Lattice gas on the star lattice, with V₁, V₂, V₃, V₄ and V₅

The infinite star lattice has sites (0,−5), (−5,0), (5,0), (3,1), (1,3), (0,5), repeated with periods (4,4) and (−4,8), with metric R² = x² + xy + y². Each site has an occupation n = 0 or 1, and H = Σ V nᵢnⱼ, counting each pair once, with couplings labelled by symmetry class.

class | R² | example | pairs per site
1 | 3 | (5,0) to (3,1) | 1
2 | 4 | (3,1) to (1,3) | 1/2
3 | 13 | (5,0) to (1,3) | 2
4 | 25 | (5,0) to (0,5) | 1
5 | 27 | (7,0) to (1,3) | 1

Bound the least energy per site E₀ at each density θ from 0 to 1/2, for (V₁, V₂, V₃, V₄, V₅) = (20, 11, −5, −2, 1), (12, 4, 2, 1, 1), (6, 2, 1, 1, 1) and (3, 1, 1, −1, 1).

With spatial averages θ = ⟨n⟩ and P = ⟨nᵢnⱼ⟩, the energy per site is E = V₁P₁ + (1/2)V₂P₂ + 2V₃P₃ + V₄P₄ + V₅P₅. An inequality that holds in every state of a small cluster can be averaged over all the cluster's symmetry images. That makes it a linear constraint on these moments in any configuration, periodic or not. Below, a, b, c, … are the values on a cluster's sites, in order, and brackets give the classes of their pairs. Coexisting domains of two structures attain the chord between their points (θ, E). Kanamori's method proves a chord to be E₀ by writing E minus the chord as a sum of nonnegative terms.

For (20, 11, −5, −2, 1), E = 20P₁ + (11/2)P₂ − 10P₃ − 2P₄ + P₅. A search of periodic cells suggests these structures, with moments (θ, P₁, P₂, P₃, P₄, P₅):
I: the empty lattice; (0, 0, 0, 0, 0, 0); E = 0
II: particles only where x ≡ 3 mod 4 (6-site cell); (1/3, 0, 0, 1/6, 1/6, 0); E = −2
III: particles only where x − y ≡ 1, 2 mod 6 (6-site cell); (1/2, 1/6, 0, 1/3, 1/3, 1/6); E = −1/2

On the triangle a (4,−1), b (5,0), c (1,3) [ab in class 1; ac, bc in 3], the integer N = a+b−c has ⟨N⟩ = θ and ⟨N²⟩ = 3θ + 2P₁ − 4P₃, so N(N−1) ≥ 0 gives L₁ = θ + P₁ − 2P₃ ≥ 0.
On the triangle a (5,0), b (3,1), c (0,5) [ab in 1; bc in 3; ac in 4], (a+b−c)(a+b−c−1) ≥ 0 gives L₂ = θ + P₁ − P₃ − P₄ ≥ 0.
Chord I–II is exact, as E + 6θ = 4L₁ + 2L₂ + 14P₁ + (11/2)P₂ + P₅ ≥ 0.
On (4,−1), (7,0), (1,3) [ab, ac in 3; bc in 5], (b+c−a)(b+c−a−1) ≥ 0 gives L₃ = θ − 2P₃ + P₅ ≥ 0.
On (4,−1), (5,0), (3,1) [all pairs in class 1], (a+b+c−1)(a+b+c−2) ≥ 0 gives L₄ = 1 − 3θ + 3P₁ ≥ 0.
Chord II–III is exact, as E − (9θ − 5) = 3L₁ + 2L₂ + L₃ + 5L₄ + (11/2)P₂ ≥ 0.

So at chemical potential μ the ground state has θ = 1/3 for −6 < μ < 9. A linear program at fixed θ also bounds E₀, starting from the range that the one-site moment leaves each term alone (Fréchet's inequalities). The table gives its bound at the θ of II and III as larger clusters are admitted, and the worst gap there, relative to the 33/8 by which III beats a random arrangement with the same θ, which has E = 29/8.

θ | 1/3 | 1/2 | gap
each term alone (Fréchet) | −4 | −6 | 133%
plus L on ≤ 3 sites | −2 | −1/2 | 0

For (12, 4, 2, 1, 1), E = 12P₁ + 2P₂ + 4P₃ + P₄ + P₅. The candidates are:
I: θ = 0, E = 0
IV: particles only where 2x + y ≡ 4 mod 6 (6-site cell); (1/6, 0, 0, 0, 0, 0); E = 0
V: particles only where 8x + y ≡ 1, 11 mod 18 (18-site cell); (2/9, 0, 0, 0, 0, 1/9); E = 1/9
VI: particles only where x ≡ 0 mod 2 (6-site cell); (1/3, 0, 1/3, 0, 0, 0); E = 2/3
VII: particles only at (3,−4), (−1,−3), (4,−1), (5,0), (−4,1), (1,3), (−3,4), (7,5), (0,7), with periods (12,0), (0,12) (18-site cell); (1/2, 1/6, 0, 1/3, 0, 1/6); E = 7/2

Chord I–IV is exact, as E = 12P₁ + 2P₂ + 4P₃ + P₄ + P₅ ≥ 0.
On a (4,−3), b (4,−1), c (5,0), d (7,0), e (3,1), f (1,3) [bc, be, ce in 1; ab, cd, ef in 2; ac, ae, bd, bf, cf, de in 3; ad, af, df in 5], N = a+b+c+d+e+f has ⟨N⟩ = 6θ and ⟨N²⟩ = 6θ + 6P₁ + 6P₂ + 12P₃ + 6P₅, so (N−1)(N−2) ≥ 0 gives L₅ = 1 − 6θ + 3P₁ + 3P₂ + 6P₃ + 3P₅ ≥ 0.
Chord IV–V is exact, as E − (2θ − 1/3) = (1/3)L₅ + 11P₁ + P₂ + 2P₃ + P₄ ≥ 0.
On a (4,−1), b (5,0), c (7,0), d (3,1), e (1,3) [ab, ad, bd in 1; bc, de in 2; ac, ae, be, cd in 3; ce in 5], N = a+b+c+d+e has ⟨N⟩ = 5θ and ⟨N²⟩ = 5θ + 6P₁ + 4P₂ + 8P₃ + 2P₅, so (N−1)(N−2) ≥ 0 gives L₆ = 1 − 5θ + 3P₁ + 2P₂ + 4P₃ + P₅ ≥ 0.
Chord V–VI is exact, as E − (5θ − 1) = L₆ + 9P₁ + P₄ ≥ 0.
On a (5,0), b (3,1), c (1,3), d (0,5) [ab, cd in 1; bc in 2; ac, bd in 3; ad in 4], N = a+b+c+d has ⟨N⟩ = 4θ and ⟨N²⟩ = 4θ + 4P₁ + 2P₂ + 4P₃ + 2P₄, so (N−1)(N−2) ≥ 0 gives L₇ = 1 − 4θ + 2P₁ + P₂ + 2P₃ + P₄ ≥ 0.
On the sites of L₅, N = a+b+c+d+e+f has ⟨N⟩ = 6θ and ⟨N²⟩ = 6θ + 6P₁ + 6P₂ + 12P₃ + 6P₅, so (N−2)(N−3) ≥ 0 gives L₈ = 1 − 4θ + P₁ + P₂ + 2P₃ + P₅ ≥ 0.
Chord VI–VII is exact, as E − (17θ − 5) = 3L₄ + L₇ + L₈ ≥ 0.
So θ = 1/6 for 0 < μ < 2, θ = 2/9 for 2 < μ < 5 and θ = 1/3 for 5 < μ < 17.

For (6, 2, 1, 1, 1), E = 6P₁ + P₂ + 2P₃ + P₄ + P₅. The candidates are:
I: θ = 0, E = 0
IV: θ = 1/6, E = 0
VI: θ = 1/3, E = 1/3
VII: θ = 1/2, E = 11/6

Chord I–IV is exact, as E = 6P₁ + P₂ + 2P₃ + P₄ + P₅ ≥ 0.
Chord IV–VI is exact, as E − (2θ − 1/3) = (1/3)L₅ + 5P₁ + P₄ ≥ 0.
Chord VI–VII is exact, as E − (9θ − 8/3) = (5/3)L₄ + L₈ + P₄ ≥ 0.
So θ = 1/6 for 0 < μ < 2 and θ = 1/3 for 2 < μ < 9. At θ = 1/2 the linear program's bound, with Fréchet's inequalities always kept, drops from 11/6 to 1 without L₄ and 5/3 without L₈. No other single L matters there.

For (3, 1, 1, −1, 1), E = 3P₁ + (1/2)P₂ + 2P₃ − P₄ + P₅. The candidates are:
I: θ = 0, E = 0
VIII: particles only at (7,−7), (−8,−3), (−4,3), (1,3), (11,4), (1,8), with periods (20,−4), (4,16) (42-site cell); (1/7, 0, 0, 0, 1/7, 0); E = −1/7
IX: particles only where x + y ≡ 0 mod 5 (30-site cell); (1/5, 0, 1/15, 0, 1/5, 0); E = −1/6
X: particles only where x ≡ 0, 5, 7 mod 12 (18-site cell); (1/3, 0, 1/3, 0, 1/3, 0); E = −1/6
XI: particles only where y ≡ 0, 1, 5, 7, 11, 12 mod 16 (24-site cell); (1/2, 1/6, 1/3, 1/6, 1/2, 1/6); E = 2/3

Chord I–VIII is exact, as E + θ = L₂ + 2P₁ + (1/2)P₂ + 3P₃ + P₅ ≥ 0.
On a (1,−4), b (−1,−3), c (−3,−1), d (4,−1), e (−5,0), f (−4,1), g (3,1), k (−4,3), l (1,3), m (−3,4), o (−1,4), p (−5,5), r (0,5), add these lines, whose means follow the arrows:
  2(k + m + p) − 2(b + g) → 2θ
  2(ab + dg + ef + km + kp + mp + or) + cf + lo → 16P₁
  4(bc + gl) + 2(fk + mo) → 12P₂
  2(be + gr) + ac + dl + fm + ko → 8P₃
  −2(af + do + ep + pr) − 4(cm + kl) → −16P₄
  2(bk + fo + gm) → 6P₅
  2(ag + bd) − 2(bm + gk) → 0, in a further class 7, with R² = 39
  2bg − (am + dk) → 0, in a further class 8′, with R² = 48
Over 2¹³ states the least sum is −2, so L₉ = 1 + θ + 8P₁ + 6P₂ + 4P₃ − 8P₄ + 3P₅ ≥ 0.
Chord VIII–IX is exact, as E − (−(5/12)θ − 1/12) = (1/3)L₂ + (1/12)L₉ + 2P₁ + 2P₃ + (3/4)P₅ ≥ 0.
Chord IX–X is exact, as E + 1/6 = L₂ + (1/6)L₅ + (3/2)P₁ + 2P₃ + (1/2)P₅ ≥ 0.
On (5,0), (0,5) [in class 4], L₁₀ = ⟨b(1−a)⟩ = θ − P₄ ≥ 0.
On the sites of L₃, (a+b+c−1)(a+b+c−2) ≥ 0 gives L₁₁ = 1 − 3θ + 2P₃ + P₅ ≥ 0.
Chord X–XI is exact, as E − (5θ − 11/6) = (5/6)L₄ + (1/2)L₈ + L₁₀ + (1/2)L₁₁ ≥ 0.
So θ = 1/7 for −1 < μ < −5/12, θ = 1/5 for −5/12 < μ < 0 and θ = 1/3 for 0 < μ < 5.

The searches whose results were kept took 0.3 s, with candidate clusters and inequalities already listed.